Two strictly correlated electrons in a dome-shaped dot with a dome-shaped core

In the continuous plane, two electrons have a density ρ that is the sum of a part ∝ (1 − r²/4)^(3/2) for r < 2, holding 0.25, and a part ∝ (1 − r²/36) for r < 6, holding 1.75. Pairs at distance d repel with w = exp(−d/2)/d. V is the least mean repulsion of any plan, a joint distribution of the two positions with density ρ.

Bounds on the repulsion are rounded outwards (lower ones down, upper ones up). Gaps come from the printed numbers.

The distance is at most r₁ + r₂, with equality on opposite sides of the centre. Its mean is therefore at most ∫rρ ≈ 0.25·0.9817 + 1.75·3.2 ≈ 5.845, and as w is falling and convex, V ≥ w(∫rρ) ≥ 0.00920. Convexity also makes it best to match small radii with large ones, since swapping partners brings two distances closer together whenever one pair has both larger radii. With N(r) the mean number within r, the optimal plan has N(r₁) = t and N(r₂) = 2 − t, for t uniform in (0, 1). The two radii meet at r = 2.96.

To bound its energy, cut t into K equal slices. Since w is convex, a pair's mean repulsion in a slice is at least w at its mean distance (Jensen), and at most the chord of w there, drawn across all distances that the positions' ranges allow (w at the least, if they are unbounded). For K = 5, with the chords from unrounded radii:
t | inner radius | outer radius | mean distance | repulsion ≥ | ≤
0 to 0.2 | 0 to 0.938 | 4.88 to 6.00 | 0.6110 + 5.274 | 0.00896 | 0.01133
0.2 to 0.4 | 0.938 to 1.43 | 4.33 to 4.88 | 1.1856 + 4.5979 | 0.00959 | 0.01023
0.4 to 0.6 | 1.43 to 1.95 | 3.86 to 4.33 | 1.680 + 4.095 | 0.00964 | 0.01023
0.6 to 0.8 | 1.95 to 2.49 | 3.41 to 3.86 | 2.226 + 3.638 | 0.00908 | 0.00963
0.8 to 1 | 2.49 to 2.96 | 2.96 to 3.41 | 2.73 + 3.19 | 0.00875 | 0.00921

Averaging over the slices, with the last upper bound standing for V in gap/V:
K | V ≥ | V ≤ | gap/V | time
1 | 0.00920 | 0.04044 | 339% | <0.01 s
2 | 0.00920 | 0.01511 | 64% | <0.01 s
5 | 0.009204 | 0.010126 | 10% | <0.01 s
20 | 0.009210 | 0.009273 | 0.68% | 0.03 s
100 | 0.00921021 | 0.00921306 | 0.031% | 0.09 s
500 | 0.009210216 | 0.009210354 | 0.0015% | 0.4 s

The dual certificate is the Kantorovich potential u, with u′(r) = w′(r + f), where f is the partner's radius, and u(∞) = 0. Then u(r₁) + u(r₂) − w(d) is greatest on the plan, where it equals 0.04499, so V = ∫ρu − 0.04499. Uncertified values:
r | N(r) | f | w(r + f) | u(r) | u(f)
0.2 | 0.010 | 5.768 | 0.00848 | 0.04388 | 0.00960
0.45 | 0.050 | 5.469 | 0.00876 | 0.04244 | 0.01132
0.8 | 0.150 | 5.046 | 0.00920 | 0.04033 | 0.01386
1.2 | 0.305 | 4.58 | 0.00962 | 0.03780 | 0.01682
1.5 | 0.430 | 4.2602 | 0.00974 | 0.03584 | 0.01890
1.9 | 0.583 | 3.902 | 0.00947 | 0.03324 | 0.02123
2.4 | 0.765 | 3.492 | 0.00892 | 0.03016 | 0.02375
2.7 | 0.887 | 3.22 | 0.00875 | 0.02839 | 0.02536
3.1 | 1.060 | 2.826 | 0.00872 | 0.02606 | 0.02765
3.6 | 1.283 | 2.2744 | 0.00902 | 0.02310 | 0.03092
4.3 | 1.586 | 1.4604 | 0.00974 | 0.01864 | 0.03610
5 | 1.837 | 0.838 | 0.00925 | 0.01415 | 0.04009